Three-spin clusters in a Heisenberg magnet on a graph of eight sites and nine bonds

Site i has spin sᵢ and spin vector Sᵢ (ħ = 1). Enclose the lowest eigenvalue E₀ of
  (a) H = 2S₁·S₂ + 2S₂·S₃ + 2S₂·S₄ + S₂·S₅ + 2S₃·S₄ + 2S₅·S₆ + 2S₅·S₇ + 2S₅·S₈ + 2S₇·S₈, with all spins 1/2
  (b) H = 2S₁·S₂ + 2S₂·S₃ + 2S₂·S₄ + 3S₂·S₅ + 4S₃·S₄ + 2S₅·S₆ + 4S₅·S₇ + 2S₅·S₈ + 4S₇·S₈, with all spins 1/2
  (c) H = −S₁·S₂ − S₂·S₃ − S₂·S₄ + 2S₂·S₅ + 2S₃·S₄ − S₅·S₆ − S₅·S₇ − S₅·S₈ + 2S₇·S₈, with all spins 1/2
  (d) H = 4S₁·S₂ + S₂·S₃ + S₂·S₄ + 4S₂·S₅ + 4S₃·S₄ + 4S₅·S₆ + S₅·S₇ + S₅·S₈ + 4S₇·S₈, with all spins 1/2

Bounds are rounded outwards (lower ones down, upper ones up). Percentages come from the rounded numbers as printed.

(a) Giving each term its own lowest eigenvalue, E₀ ≥ −51/4. On the doublets of three spins ½, the swaps 2Sᵢ·Sⱼ + ½ act as reflections in mirrors 60° apart. So a cluster with couplings u, v, w has the levels −(u + v + w)/4 ± R/2, with R² = u² + v² + w² − uv − uw − vw, and a quartet at (u + v + w)/4. Split H into these parts:
  2S₁·S₂ + (1/2)S₂·S₅ has R² = 4 + 1/4 − 1 = 13/4, minimum −5/8 − √13/4
  2S₂·S₃ + 2S₂·S₄ + 2S₃·S₄ has R² = 4 + 4 + 4 − 4 − 4 − 4 = 0, minimum −3/2
  (1/2)S₂·S₅ + 2S₅·S₆ has R² = 1/4 + 4 − 1 = 13/4, minimum −5/8 − √13/4
  2S₅·S₇ + 2S₅·S₈ + 2S₇·S₈ has R² = 0, minimum −3/2
The shared terms add up: 1/2 + 1/2 = 1 for S₂·S₅. So E₀ ≥ −17/4 − √13/2 ≥ −6.0528.

For an upper bound, take 5a − b, where a = (1,2)(3,4)(5,6)(7,8), b = (1,6)(2,5)(3,4)(7,8) are products of singlets (↑↓ − ↓↑)/√2. Between two of them, Sᵢ·Sⱼ is −3/4 or 3/4 times the overlap if their bonds link i to j in an odd or even number of steps, and otherwise 0. So
  ⟨a|H|a⟩ = (3/4)(−2 − 2 − 2 − 2) = −6
  ⟨a|b⟩ = −1/2, ⟨a|H|b⟩ = (−3/8)(−2 − 1 − 2 − 2 − 2) = 27/8
  ⟨b|H|b⟩ = (3/4)(−1 − 2 − 2) = −15/4
and ⟨H⟩ = [25·(−6) − 10·(27/8) − 15/4]/[25 − 10·(−1/2) + 1] = −375/62 ≤ −6.0483.

Hence −6.0528 ≤ E₀ ≤ −6.0483, a gap of 0.074% of the trial energy's depth below the spectrum's mean (at 0). Numerically (uncertified) E₀ ≈ −6.05278, so the upper bound has all of the slack, but for rounding.

(b) Term by term, E₀ ≥ −75/4. Split H into these parts:
  2S₃·S₄ ≥ −3/2
  2S₁·S₂ + (3/2)S₂·S₅ has R² = 4 + 9/4 − 3 = 13/4, minimum −7/8 − √13/4
  2S₂·S₃ + 2S₂·S₄ + 2S₃·S₄ has R² = 0, minimum −3/2
  (3/2)S₂·S₅ + 2S₅·S₆ has R² = 9/4 + 4 − 3 = 13/4, minimum −7/8 − √13/4
  4S₅·S₇ + 2S₅·S₈ + 4S₇·S₈ has R² = 16 + 4 + 16 − 8 − 16 − 8 = 4, minimum −7/2
Here 2 + 2 = 4 for S₃·S₄; 3/2 + 3/2 = 3 for S₂·S₅. So E₀ ≥ −33/4 − √13/2 ≥ −10.0528.

For an upper bound, take 3a − 2b + c, where a = (1,2)(3,4)(5,6)(7,8), b = (1,6)(2,5)(3,4)(7,8), c = (1,2)(3,4)(5,7)(6,8). So
  ⟨a|H|a⟩ = (3/4)(−2 − 4 − 2 − 4) = −9
  ⟨a|b⟩ = −1/2, ⟨a|H|b⟩ = (−3/8)(−2 − 3 − 4 − 2 − 4) = 45/8
  ⟨a|c⟩ = 1/2, ⟨a|H|c⟩ = (3/8)(−2 − 4 − 2 − 4 + 2 − 4) = −21/4
  ⟨b|H|b⟩ = (3/4)(−3 − 4 − 4) = −33/4
  ⟨b|c⟩ = −1/4, ⟨b|H|c⟩ = (−3/16)(−2 − 3 − 4 − 2 − 4 + 2 − 4) = 51/16
  ⟨c|H|c⟩ = (3/4)(−2 − 4 − 4) = −15/2
and ⟨H⟩ = [9·(−9) − 12·(45/8) + 6·(−21/4) + 4·(−33/4) − 4·(51/16) − 15/2]/[9 − 12·(−1/2) + 6·(1/2) + 4 − 4·(−1/4) + 1] = −311/32 ≤ −9.7187.

Hence −10.0528 ≤ E₀ ≤ −9.7187, a gap of 3.4% of the trial energy's depth below the spectrum's mean (at 0). Numerically E₀ ≈ −9.7435, so the lower bound has 93% of the slack.

(c) Term by term, E₀ ≥ −6. Split H into these parts:
  S₃·S₄ ≥ −3/4
  S₇·S₈ ≥ −3/4
  −S₁·S₂ + S₂·S₅ has R² = 1 + 1 + 1 = 3, minimum −√3/2
  −S₂·S₃ − S₂·S₄ + S₃·S₄ has R² = 1 + 1 + 1 − 1 + 1 + 1 = 4, minimum −3/4
  S₂·S₅ − S₅·S₆ has R² = 3, minimum −√3/2
  −S₅·S₇ − S₅·S₈ + S₇·S₈ has R² = 4, minimum −3/4
Here 1 + 1 = 2 for S₃·S₄, S₇·S₈, S₂·S₅. So E₀ ≥ −3 − √3 ≥ −4.7321.

For an upper bound, take 3a + b, where a = (1,6)(2,5)(3,4)(7,8), b = (1,5)(2,6)(3,4)(7,8). So
  ⟨a|H|a⟩ = (3/4)(−2 − 2 − 2) = −9/2
  ⟨a|b⟩ = 1/2, ⟨a|H|b⟩ = (3/8)(−1 − 2 − 2 − 1 − 2) = −3
  ⟨b|H|b⟩ = (3/4)(−2 − 2) = −3
and ⟨H⟩ = [9·(−9/2) + 6·(−3) − 3]/[9 + 6·(1/2) + 1] = −123/26 ≤ −4.7307.

Hence −4.7321 ≤ E₀ ≤ −4.7307, a gap of 0.030% of the trial energy's depth below the spectrum's mean (at 0). Numerically E₀ ≈ −4.73205, so the upper bound has all of the slack, but for rounding.

(d) Term by term, E₀ ≥ −18. Split H into these parts:
  3S₃·S₄ ≥ −9/4
  3S₇·S₈ ≥ −9/4
  4S₁·S₂ + 2S₂·S₅ has R² = 16 + 4 − 8 = 12, minimum −3/2 − √3
  S₂·S₃ + S₂·S₄ + S₃·S₄ has R² = 1 + 1 + 1 − 1 − 1 − 1 = 0, minimum −3/4
  2S₂·S₅ + 4S₅·S₆ has R² = 4 + 16 − 8 = 12, minimum −3/2 − √3
  S₅·S₇ + S₅·S₈ + S₇·S₈ has R² = 0, minimum −3/4
Here 3 + 1 = 4 for S₃·S₄, S₇·S₈; 2 + 2 = 4 for S₂·S₅. So E₀ ≥ −9 − 2√3 ≥ −12.4642.

For an upper bound, take 3a − b, where a = (1,2)(3,4)(5,6)(7,8), b = (1,6)(2,5)(3,4)(7,8). So
  ⟨a|H|a⟩ = (3/4)(−4 − 4 − 4 − 4) = −12
  ⟨a|b⟩ = −1/2, ⟨a|H|b⟩ = (−3/8)(−4 − 4 − 4 − 4 − 4) = 15/2
  ⟨b|H|b⟩ = (3/4)(−4 − 4 − 4) = −9
and ⟨H⟩ = [9·(−12) − 6·(15/2) − 9]/[9 − 6·(−1/2) + 1] = −162/13 ≤ −12.4615.

Hence −12.4642 ≤ E₀ ≤ −12.4615, a gap of 0.022% of the trial energy's depth below the spectrum's mean (at 0). Numerically E₀ ≈ −12.46410, so the upper bound has all of the slack, but for rounding.